Ground-state bootstrap of a Kerr oscillator and one linear mode with two-photon driving

Bosonic modes a and b have, with no cut-off on the number of quanta,
  H = a†²a² + 2a†a + 0.5(a†² + a²) + b†b − 0.25(a†b†a + a†ab).
Bound its lowest eigenvalue E₀ on both sides.

Bounds, including derived ones, are rounded outwards (lower ones down, upper ones up). Widths come from the printed numbers.

Means are taken in a ground state, averaged over a → −a and complex conjugation, so they are real. The equations of motion are
  [a, H] = 2a†a² − 0.25b†a − 0.25ab + a† + 2a
  [b, H] = −0.25a†a + b
Stationarity, ⟨[O, H]⟩ = 0, gives
  O = b: −0.25⟨a†a⟩ + ⟨b⟩ = 0
  O = a²: 4⟨a†a³⟩ − 0.5⟨a²b⟩ − 0.5⟨b†a²⟩ + 6⟨a²⟩ + 2⟨a†a⟩ + 1 = 0
  O = b²: −0.5⟨a†ab⟩ + 2⟨b²⟩ = 0
  O = a†ab: −0.25⟨a†²a²⟩ − ⟨a²b⟩ + ⟨b†a²⟩ + ⟨a†ab⟩ − 0.25⟨a†a⟩ = 0
No operator lowers the ground energy, so ⟨O†[H, O]⟩ ≥ 0:
  O = a: −2⟨a†²a²⟩ + 0.5⟨a†ab⟩ − ⟨a²⟩ − 2⟨a†a⟩ ≥ 0
  O = a†: 2⟨a†²a²⟩ − 0.5⟨a†ab⟩ + ⟨a²⟩ + 6⟨a†a⟩ − 0.5⟨b⟩ + 2 ≥ 0
  O = b: 0.25⟨a†ab⟩ − ⟨b†b⟩ ≥ 0
  O = b†: −0.25⟨a†ab⟩ + ⟨b†b⟩ + 1 ≥ 0
  O = a†a: −2⟨a²⟩ ≥ 0
  O = a†b: 2⟨a†²b†a²b⟩ + 0.25⟨a†²a²b⟩ − 0.5⟨a†b†ab²⟩ + ⟨b†a²b⟩ + 5⟨a†b†ab⟩ + 0.5⟨a†ab⟩ − 0.5⟨b†b²⟩ + ⟨b†b⟩ ≥ 0

For a short certificate, H equals −0.088 + Σ v†Gv, where the positive pivots of G's Gaussian elimination show that it is a sum of squares:
  v = (a², b, a†a, b†, a†², 1), G = [0.904704, 0, −0.01197, 0.02723, 0, 0.1597; 0, 0.9990616, −0.2494, 0, −0.02723, −0.00481; −0.01197, −0.2494, 0.09364, −0.0006, 0.01197, −0.000752; 0.02723, 0, −0.0006, 0.0009384, 0, 0.00481; 0, −0.02723, 0.01197, 0, 0.001656, 0.00016; 0.1597, −0.00481, −0.000752, 0.00481, 0.00016, 0.0295096], pivots ≈ 0.90, 1.0, 0.031, 1.2×10⁻⁴, 4.3×10⁻⁵, 0.0013
    v†Gv = a†²a² − 0.25(a†b†a + a†ab) + 0.1838(a†² + a²) + 0.09876a†a + b†b + 0.03376
  v = (a, a†), G = [1.847, 0.3162; 0.3162, 0.05424], pivots ≈ 1.8, 1.1×10⁻⁴
    v†Gv = 0.3162(a†² + a²) + 1.90124a†a + 0.05424
So E₀ ≥ −0.088.

By themselves, squares O†O with O above weight 2 add nothing, since their leading terms can't cancel. They count in the rows that impose both ⟨O†O⟩ ≥ 0 and ⟨O†[H, O]⟩ ≥ 0. The weights are 1 for a and 2 for b. The table has the least and greatest ⟨H⟩ that the constraints allow, for all O up to a weight, from exactly checked semidefinite duals. The width between them is relative to 0.0848, the best upper bound's gain over the best coherent state, whose energy is about 0.

constraints | free moments | lower | upper | width | seconds
squares only | 11 | −0.0863 | none | — | 0.01
both, weight 2 | 8 | −0.0859 | −0.0813 | 0.054 | 0.04
both, weight 3 | 21 | −0.0859 | −0.0813 | 0.054 | 0.3
both, weight 4 | 32 | −0.0848376011 | −0.0848376008 | 3.5×10⁻⁹ | 0.2

A trial state with 30 oscillator states a mode gives E₀ ≤ −0.0848376009. The bounds at weight 3 keep these digits under any one of these restrictions: O above weight 2 only annihilates; O above weight 2 has at most one creation operator; no O above weight 2 mixes modes; ⟨O†[H, O]⟩ ≥ 0 only to weight 2, stationarity kept; ⟨O†O⟩ only to weight 2.

With ⟨H⟩ at most the trial state's energy, the constraints bound other means, beside uncertified values.

mean of | certified at weight 3 | an optimum with squares only
a†a | [0.0278, 0.0304] | 0.030
b†b | [0.00012, 0.00036] | 0.00063
a†²a² | [0.0297, 0.0326] | 0.032
a†² + a² | [−0.354, −0.338] | −0.35

The vacuum gives E₀ ≤ 0. On the Fock states |0, 0⟩, |2, 0⟩, |4, 0⟩,
  H = [0, 0.5√2, 0; 0.5√2, 6, √3; 0, √3, 20],
and the vector (1, −0.12, 0.01) gives E₀ ≤ −0.08424. The ratio ⟨a†²a²⟩/⟨a†a⟩² is in [32, 43], so the quanta are bunched. The variance of a + a† is in [0.701, 0.723], below the vacuum's 1.